Three lower bounds compared for a three-term power-law potential in three dimensions

(a) A particle in three dimensions has H = −∇² + V with V = 4r² + 1/r + 2/r² (ħ²/2m = 1). E₀ is its lowest energy. Bound E₀ by a solvable potential, by a factorization and by Temple's inequality.
(b) A particle in three dimensions has H = −∇² + V with V = 4r² + 1/r + 8/r² (ħ²/2m = 1). E₀ is its lowest energy with angular momentum ℓ = 3. The rest is as in (a).

Bounds are rounded outwards (lower ones down, upper ones up), and energy variances are rounded up. Gaps, percentages and ratios of misses come from the rounded numbers as printed.

(a) The ground state has no node, so work among radial states. Here ∇²ψ = ψ″ + 2ψ′/r, with weight r².

The isotonic potential V₀ = 361r²/100 + 2/r² has levels eₙ = (19/10)(4n + 5). Since
  r(V − V₀ − 11/8) = 39r³/100 − 11r/8 + 1 = (r − 1)²(39r/100 + 191/2400) + (1681/2400)(r − 47/41)² ≥ 0
min–max gives E₀ ≥ 19/2 + 11/8 = 87/8.

For real W(r), integrating ‖ψ′ + Wψ‖² by parts gives H = A†A + U, with A = d/dr + W and U = V + div W − W², where div W = W′ + 2W/r (it is enough to treat ψ that vanish near r = 0). As A†A ≥ 0, E₀ ≥ inf U, and a number lies under U if the difference can be written with no negative term. With W = kr + b + a/r, U = (4 − k²)r² − 2bkr − 2ak − b² + 3k + (−2ab + 2b + 1)/r + (−a² + a + 2)/r², and inf U is largest near a = −1.00, b = −0.121 and k = 2.00. For W = 2r − 1/8 − 1/r,
  div W = 6 − 1/(4r) − 1/r² and W² = 4r² − r/2 − 255/64 + 1/(4r) + 1/r²
  U = r/2 + 639/64 + 1/(2r)
  r(U − 703/64) = r²/2 − r + 1/2 = (1/2)(r − 1)² ≥ 0
so E₀ ≥ 703/64 > 10.98.

Let E₁ be the next level in this sector. The isotonic potential V₀ = 225r²/64 + 2/r² has levels eₙ = (15/8)(4n + 5). Since
  r(V − V₀ − 93/64) = 31r³/64 − 93r/64 + 1 = (r − 1)²(31r/64 + 31/32) + 1/32 ≥ 0
min–max gives E₁ ≥ 135/8 + 93/64 = 1173/64 > 18. If E₁ ≥ ρ, then (H − E₀)(H − ρ) ≥ 0, so a state of mean energy η < ρ and variance σ² gives Temple's bounds η − σ²/(ρ − η) ≤ E₀ ≤ η.

For ψ = φ = r² e^(−3r), (H + 9)ψ = (4r² + 19/r − 4/r²)φ. Averaging over the normalized φ², ⟨rⁿ⁺¹⟩/⟨rⁿ⟩ = (n + 7)/6, so ⟨1/r⁴⟩ = 18/5, ⟨1/r³⟩ = 9/5, ⟨1/r²⟩ = 6/5, ⟨1/r⟩ = 1, ⟨r⟩ = 7/6, ⟨r²⟩ = 14/9 and ⟨r⁴⟩ = 35/9. Then
  (ψ, (H + 9)ψ) = ⟨4r² + 19/r − 4/r²⟩ = 56/9 + 19 − 24/5 = 919/45
  ‖(H + 9)ψ‖² = ⟨16r⁴ + 152r − 32 + 361/r² − 152/r³ + 16/r⁴⟩ = 560/9 + 532/3 − 32 + 2166/5 − 1368/5 + 288/5 = 19114/45
so η = −9 + 919/45 = 514/45 and σ² = 19114/45 − (919/45)² < 7.69. Thus E₀ ≥ 514/45 − 7.69/(18 − 514/45) > 10.25.

So 10.98 ≤ E₀ ≤ 11.43, a gap of 11% of the zero-point energy (4.23). Numerically (uncertified) E₀ ≈ 11.047. On the same scale the lower bounds 10.87, 10.98 and 10.25 miss it by 4.2%, 1.6% and 19%, and the upper by 9.1%. Here the factorization comes 0.177/0.067 ≈ 2.6 times closer than the solvable potential.

(b) Writing ψ = r³Yf(r), with Y a spherical harmonic, makes f a radial function in 9 dimensions, with ∇²f = f″ + 8f′/r and weight r⁸.

The isotonic potential V₀ = 6241r²/1600 + 8/r² has levels eₙ = (79/40)(4n + 11). Since
  r(V − V₀ − 7/8) = 159r³/1600 − 7r/8 + 1 = (r − 5/3)²(159r/1600 + 19/1280) + (81/256)(r − 47/27)² ≥ 0
min–max gives E₀ ≥ 869/40 + 7/8 = 113/5.

For real W(r), integrating ‖f′ + Wf‖² by parts gives H = A†A + U, with A = d/dr + W and U = V + div W − W², where div W = W′ + 8W/r (it is enough to treat f that vanish near r = 0). With W = kr + b + a/r, U = (4 − k²)r² − 2bkr − 2ak − b² + 9k + (−2ab + 8b + 1)/r + (−a² + 7a + 8)/r², and inf U is largest near a = −1.00, b = −0.0496 and k = 2.00. For W = 2r − 1/20 − 1/r,
  div W = 18 − 2/(5r) − 7/r² and W² = 4r² − r/5 − 1599/400 + 1/(10r) + 1/r²
  U = r/5 + 8799/400 + 1/(2r)
  r(U − 45259/2000) = r²/5 − 79r/125 + 1/2 = (1/5)(r − 79/50)² + 9/12500 ≥ 0
so E₀ ≥ 45259/2000 > 22.629.

The isotonic potential V₀ = 529r²/144 + 8/r² has levels eₙ = (23/12)(4n + 11). Since
  r(V − V₀ − 5/4) = 47r³/144 − 5r/4 + 1 = (r − 6/5)²(47r/144 + 41/60) + (1/10)(r − 2/5)² ≥ 0
min–max gives E₁ ≥ 115/4 + 5/4 = 30.

For f = φ = r⁵ e^(−6r), (H + 36)f = (4r² + 109/r − 52/r²)φ. Averaging over the normalized φ², ⟨rⁿ⁺¹⟩/⟨rⁿ⟩ = (n + 19)/12, so ⟨1/r⁴⟩ = 24/85, ⟨1/r³⟩ = 6/17, ⟨1/r²⟩ = 8/17, ⟨1/r⟩ = 2/3, ⟨r⟩ = 19/12, ⟨r²⟩ = 95/36 and ⟨r⁴⟩ = 7315/864. Then
  (f, (H + 36)f) = ⟨4r² + 109/r − 52/r²⟩ = 95/9 + 218/3 − 416/17 = 8989/153
  ‖(H + 36)f‖² = ⟨16r⁴ + 872r − 416 + 11881/r² − 11336/r³ + 2704/r⁴⟩ = 7315/54 + 4142/3 − 416 + 95048/17 − 68016/17 + 64896/85 = 932507/270
so η = −36 + 8989/153 = 3481/153 and σ² = 932507/270 − (8989/153)² < 1.98. Thus E₀ ≥ 3481/153 − 1.98/(30 − 3481/153) > 22.478.

So 22.629 ≤ E₀ ≤ 22.752, a gap of 1.2% of the height above the bottom of the well (10.5). Numerically (uncertified) E₀ ≈ 22.6458. On the same scale the lower bounds 22.600, 22.629 and 22.478 miss it by 0.44%, 0.16% and 1.6%, and the upper by 1.0%. Here the factorization comes 0.0458/0.0168 ≈ 2.7 times closer than the solvable potential.